Kambe's coupling scheme for a Heisenberg magnet on a square pyramid

Site i has spin sᵢ and spin vector Sᵢ (ħ = 1). Find the lowest eigenvalue E₀, and the fields h at which the magnetization jumps when −hΣᵢ Sᵢᶻ is added, for
  (a) H = 5S₁·S₂ + 5S₁·S₃ + 3S₁·S₄ + 3S₁·S₅ + 3S₂·S₄ + 3S₂·S₅ + 3S₃·S₄ + 3S₃·S₅, with spin 1 on site 1; 1/2 on sites 2, 3, 4 and 5
  (b) H = −2S₁·S₂ − 2S₁·S₃ + S₁·S₄ + S₁·S₅ + S₂·S₄ + S₂·S₅ + S₃·S₄ + S₃·S₅, with all spins 1/2
  (c) H = 5S₁·S₂ + 5S₁·S₃ + 2S₁·S₄ + 2S₁·S₅ + 2S₂·S₄ + 2S₂·S₅ + 2S₃·S₄ + 2S₃·S₅, with all spins 1

(a) Let A = S₂ + S₃, B = S₁ + A, C = S₄ + S₅, S = B + C. Then
  H = 5S₁·A + 3B·C = −(5/2)A² + B² − (3/2)C² + (3/2)S² − 5.
These squares commute, a group of spin p has the square p(p + 1), and only the triangle rule ties their spins. For each spin of each group, keep the least sum of the terms within it, with the spins of its two parts that reach it:
  For A, spin 0 gives 0; 1 gives −5
  For B, spin 0 from (1, 1) gives −5; 1 from (1, 1) gives −5 + 2 = −3; 2 from (1, 1) gives −5 + 6 = 1
  For C, spin 0 gives 0; 1 gives −3
  For S, spin 0 from (1, 1) gives −3 − 3 = −6; 1 from (0, 1) gives −5 − 3 + 3 = −5; 2 from (1, 1) gives −3 − 3 + 9 = 3; 3 from (2, 1) gives 1 − 3 + 18 = 16

So E₀ = −6 − 5 = −11, at total spin 0. Minimizing each square separately would give −13, 18% too low. The slopes of the lower convex hull of the last line are the fields: the magnetization jumps to 1 at h = 1, to 2 at h = 8 and to 3 at h = 13.

(b) With the same groups,
  H = −2S₁·A + B·C = A² − (3/2)B² − (1/2)C² + (1/2)S² + 3/4.
The least partial sums are
  For A, spin 0 gives 0; 1 gives 2
  For B, spin 1/2 from (1/2, 0) gives −9/8; 3/2 from (1/2, 1) gives 2 − 45/8 = −29/8
  For C, spin 0 gives 0; 1 gives −1
  For S, spin 1/2 from (3/2, 1) gives −29/8 − 1 + 3/8 = −17/4; 3/2 from (3/2, 1) gives −29/8 − 1 + 15/8 = −11/4; 5/2 from (3/2, 1) gives −29/8 − 1 + 35/8 = −1/4

So E₀ = −17/4 + 3/4 = −7/2, at total spin 1/2. Minimizing each square separately would give −11/2, 57% too low. The magnetization jumps to 3/2 at h = 3/2 and to 5/2 at h = 5/2.

(c) With the same groups,
  H = 5S₁·A + 2B·C = −(5/2)A² + (3/2)B² − C² + S² − 5.
The least partial sums are
  For A, spin 0 gives 0; 1 gives −5; 2 gives −15
  For B, spin 0 from (1, 1) gives −5; 1 from (1, 2) gives −15 + 3 = −12; 2 from (1, 2) gives −15 + 9 = −6; 3 from (1, 2) gives −15 + 18 = 3
  For C, spin 0 gives 0; 1 gives −2; 2 gives −6
  For S, spin 0 from (1, 1) gives −12 − 2 = −14; 1 from (1, 2) gives −12 − 6 + 2 = −16; 2 from (1, 2) gives −12 − 6 + 6 = −12; 3 from (1, 2) gives −12 − 6 + 12 = −6; 4 from (2, 2) gives −6 − 6 + 20 = 8; 5 from (3, 2) gives 3 − 6 + 30 = 27

So E₀ = −16 − 5 = −21, at total spin 1. Minimizing each square separately would give −26, 24% too low. The magnetization jumps to 2 at h = 4, to 3 at h = 6, to 4 at h = 14 and to 5 at h = 19.